Three strictly correlated electrons in a dot of 10 squares

In the continuous plane, the density ρ is constant on unit squares, listed with their lowest corners: A (1,0) 0.2, B (2,0) 0.2, C (0,1) 0.2, D (1,1) 0.2, E (2,1) 0.3, F (0,2) 0.2, G (1,2) 0.3, H (2,2) 0.4, J (1,3) 0.4, K (2,3) 0.6. Pairs at distance d repel with w = 1/d. V is the least mean repulsion of any plan, a joint distribution of the 3 positions with density ρ.

Bounds on V are rounded outwards (lower ones down, upper ones up). Gaps come from the printed numbers.

With ∫rρ = (5.6, 7) and ∫r²ρ = 32.000, the mean d² of a pair is at most (32.000 − 80.36/3) ≈ 5.213, which would need a fixed centre of mass. As w is falling and convex in d², V ≥ 1.313.

A plan on cell centres becomes a continuous one, with the same distances, when all particles slide together across their cells. This one gives V ≤ 1.556:
probability | cells | d² | repulsion, rounded
0.1 | AGK | 4, 10, 2 | 0.500 + 0.316 + 0.707 = 1.523
0.1 | AHJ | 5, 9, 2 | 0.447 + 0.333 + 0.707 = 1.487
0.2 | BGK | 5, 9, 2 | 0.447 + 0.333 + 0.707 = 1.487
0.1 | CEK | 4, 8, 4 | 0.500 + 0.354 + 0.500 = 1.354
0.1 | CHJ | 5, 5, 2 | 0.447 + 0.447 + 0.707 = 1.601
0.2 | DHJ | 2, 4, 2 | 0.707 + 0.500 + 0.707 = 1.914
0.2 | EFK | 5, 4, 5 | 0.447 + 0.500 + 0.447 = 1.394

For a lower bound, take any plan and round each coordinate up or down at random, independently and without bias, to a mesh of spacing h. That adds a variance of h²/6 on average, so if w″ ≤ κ the repulsion rises by at most κh²/6 for each pair and axis, or κh² in all. Lowering 1/d to (3c² − d²)/(2c³) for d < c makes κ = 2/c³. Whatever the plan, each cell's weight goes equally to its corners, giving node occupations m. So for any potential u on the nodes, the rounded plan costs at least the mesh bound, Σmu + min(repulsion − Σu), minimized over all their configurations. For h = 1 and c = 2.3, with an optimal u rounded:
y = 0, x = 1, 2, 3: m = 0.05, 0.1, 0.05; u = 0.004, 0.038, 0
y = 1, x = 0, 1, 2, 3: m = 0.05, 0.15, 0.225, 0.125; u = 0.079, 0.248, 0.3, 0.184
y = 2, x = 0, 1, 2, 3: m = 0.1, 0.225, 0.3, 0.175; u = 0.172, 0.396, 0.496, 0.331
y = 3, x = 0, 1, 2, 3: m = 0.05, 0.225, 0.425, 0.25; u = 0.127, 0.375, 0.451, 0.327
y = 4, x = 1, 2, 3: m = 0.1, 0.25, 0.15; u = 0.175, 0.251, 0.141
Rounded down, Σmu is 0.9142 and the minimum is 0.3782, with particles at (0, 1), (2, 3) and (2, 3).

Finer meshes, with upper bounds from sliding plans across cells of side h (the best of which stands for V in gap/V), give
h | nodes | c | mesh bound | κh², rounded up | V ≥ | V ≤ | gap/V | time
1 | 18 | 2.3 | 1.292 | 0.165 | 1.127 | 1.556 | 29% | 0.02 s
1/2 | 55 | 1.9 | 1.399 | 0.073 | 1.326 | 1.493 | 11% | 0.05 s
1/3 | 112 | 1.8 | 1.423 | 0.039 | 1.384 | 1.476 | 6.3% | 0.3 s
1/4 | 189 | 1.7 | 1.438 | 0.026 | 1.412 | 1.471 | 4.0% | 1 s
1/6 | 403 | 1.7 | 1.441 | 0.012 | 1.429 | 1.467 | 2.6% | 8 s

Averages over the finest plan (uncertified):
one electron in | the others' centre | nearest neighbour
A, around (1.5, 0.5) | (2.1, 3.1) | 2.2
B, around (2.5, 0.5) | (1.8, 2.9) | 2.2
C, around (0.5, 1.5) | (2.2, 2.7) | 2.1
D, around (1.5, 1.5) | (2.1, 3.1) | 1.8
E, around (2.5, 1.5) | (1.5, 2.8) | 1.8
F, around (0.5, 2.5) | (2.4, 2.3) | 1.9
G, around (1.5, 2.5) | (2.4, 2.1) | 1.6
H, around (2.5, 2.5) | (1.4, 2.3) | 1.6
J, around (1.5, 3.5) | (1.9, 1.9) | 1.7
K, around (2.5, 3.5) | (1.7, 1.7) | 1.7